Certifying the spin gap of a C₁₀H₁₀ hydrocarbon with one square in the Hubbard model

The molecule is C₁₀H₁₀, with the SMILES C=CC(C=C)=CC1=CC=C1. Its 10 carbons, numbered in that order, have one π orbital each, and the 10 bonds are 1–2–3–4–5, 6–7–8–9–10, 3–6 and 7–10. The Hamiltonian is H = −t Σ hᵢⱼ + U Σ nᵢ↑nᵢ↓, where hᵢⱼ = Σσ (c†ᵢσ cⱼσ + h.c.) hops along a bond. Here t = 1 and U = 1.5, so energies are in units of t.

For 10 π electrons in this finite lattice model, E(S) is the lowest energy with total spin S. Which spin lies lowest, and by how much?

Bounds are rounded outwards (lower ones down, upper ones up). Gaps and percentages come from the rounded numbers.

The Hückel levels are ±2.236, ±1.848, ±1, ±0.765 and 0 (twice), so 10 free electrons leave an open shell, with two in the two orbitals at 0. That level is spanned by |1⟩ − |3⟩ + |5⟩ + |7⟩ − |9⟩ and |8⟩ − |10⟩, which share no atom. Atoms 1, 3, 5, 7 and 9 form one sublattice, against five in the other, so Lieb's theorem gives S = 0, but not the size of the gap. The table has the first four of the six possible spins.

S | multiplets | free electrons | E(S) ≤ (Lanczos vector)
0 | 19,404 | −11.70 | −8.679
1 | 29,700 | −11.70 | −8.628
2 | 12,375 | −10.17 | −7.499
3 | 1,925 | −8.17 | −6.111

The trial states suggest Δ = E(1) − E(0) ≈ 0.051, but a positive lower bound on Δ needs a lower bound on E(1) above −8.679. We minimize ⟨H⟩ over moments for which ⟨A†B⟩ is a positive semidefinite matrix, and verify the dual solution in interval arithmetic. The sector enters as ⟨A†Z⟩ = 0 for Z = Σnᵢ − 10 and the total Sᶻ − S and S⁺, which annihilate a multiplet's top state. Moments are averaged over particle–hole conjugation and the four permutations of the atoms that preserve H. Rung 0 draws A and B from 1, cᵢσ, nᵢ, nᵢ↑nᵢ↓, cᵢ↑cᵢ↓ and the spins Sᵢ, and each later rung adds a family, all together with adjoints, spin-rotated images and i ↔ j.

rung | added | moments | seconds | E(0) ≥ | E(1) ≥ | Δ ≥ | Δ ≤
0 | – | 120 and 211 | 0.3 | −11.699 | −11.699 | −3.020 | 3.071
1 | nᵢ↓cᵢ↑ on the 10 atoms | 154 and 283 | 0.4 | −9.147 | −8.888 | −0.209 | 0.519
2 | Sᶻᵢcⱼ↑ + S⁻ᵢcⱼ↓ on the 10 bonds | 259 and 515 | 0.9 | −8.849 | −8.738 | −0.059 | 0.221
3 | Sᶻᵢcₖ↑ + S⁻ᵢcₖ↓ on the 10 pairs i, k two bonds apart | 431 and 883 | 2.6 | −8.776 | −8.696 | −0.017 | 0.148
4 | nᵢcⱼ↑ on the 10 bonds | 628 and 1311 | 5.8 | −8.767 | −8.682 | −0.003 | 0.139
5 | c†ⱼ↓cᵢ↑cᵢ↓ on the 10 bonds | 875 and 1836 | 11 | −8.745 | −8.659 | 0.020 | 0.117
6 | c†ᵢσ cⱼσ′ and cᵢσ cⱼσ′ on the 10 bonds | 973 and 2051 | 15 | −8.740 | −8.658 | 0.021 | 0.112

Rung 5 is the first to prove Δ > 0, and the last bracket is 178% as wide as the expected gap. For the other spins, rung 1 without the condition on S⁺ gives E(S) ≥ −7.822 for all S ≥ 2. So the ground state is a singlet, and these bounds put every other spin at least 0.021 higher. The differences of each rung's two lower bounds, 0.259, 0.111, 0.080, 0.085, 0.086 and 0.082 from rung 1 on, are only estimates. At rung 6, a rotation-invariant mixture with only ⟨S²⟩ ≥ 2 has 973 moments and gives E(1) ≥ −8.735, a loss of 0.077. Keeping Sᶻ = 1 but dropping the condition on S⁺ gives −8.658, with no loss at these digits.

Some uncertified moments at rung 6, beside the symmetry-averaged trial states', are:

moment | S = 0, optimum | S = 0, trial | S = 1, optimum | S = 1, trial
⟨Sᶻ₁⟩ | 0.000 | 0.000 | 0.129 | 0.132
⟨Sᶻ₂⟩ | 0.000 | 0.000 | −0.031 | −0.036
⟨Sᶻ₃⟩ | 0.000 | 0.000 | 0.119 | 0.127
⟨Sᶻ₆⟩ | 0.000 | 0.000 | −0.023 | −0.033
⟨Sᶻ₇⟩ | 0.000 | 0.000 | 0.103 | 0.109
⟨Sᶻ₈⟩ | 0.000 | 0.000 | 0.261 | 0.261
⟨Sᶻ₉⟩ | 0.000 | 0.000 | 0.085 | 0.083
⟨h₁₂⟩ | 1.614 | 1.631 | 1.601 | 1.612
⟨h₂₃⟩ | 0.925 | 0.910 | 0.938 | 0.931
⟨h₃₆⟩ | 1.155 | 1.158 | 1.100 | 1.100
⟨h₆₇⟩ | 1.243 | 1.246 | 1.289 | 1.305
⟨h₇₈⟩ | 0.807 | 0.795 | 0.786 | 0.775
⟨h₈₉⟩ | 1.075 | 1.079 | 1.102 | 1.116
electrons per orbital at −1.000 | 1.942 | 1.942 | 1.940 | 1.941
electrons per orbital at −0.765 | 1.928 | 1.925 | 1.917 | 1.935
electrons per orbital at 0.000 | 1.000 | 1.000 | 1.000 | 1.000
electrons per orbital at 0.765 | 0.072 | 0.075 | 0.083 | 0.065

For other values of U the first rungs give these lower bounds on Δ.

U | E(0) ≤ | E(1) ≤ | difference | rung 1 | rung 2 | rung 3 | rung 4 | rung 5 | rung 6
1 | −9.582 | −9.557 | 0.025 | −0.105 | −0.034 | −0.009 | −0.002 | 0.011 | 0.012
2 | −7.876 | −7.795 | 0.081 | −0.317 | −0.081 | −0.022 | −0.005 | 0.027 | 0.030
4 | −5.526 | −5.344 | 0.182 | −0.593 | −0.136 | −0.017 | 0.002 | 0.040 | 0.045
8 | −3.264 | −3.082 | 0.182 | −0.606 | −0.145 | 0.021 | 0.032 | 0.049 | 0.052
16 | −1.732 | −1.623 | 0.109 | −0.395 | −0.101 | 0.033 | 0.036 | 0.041 | 0.043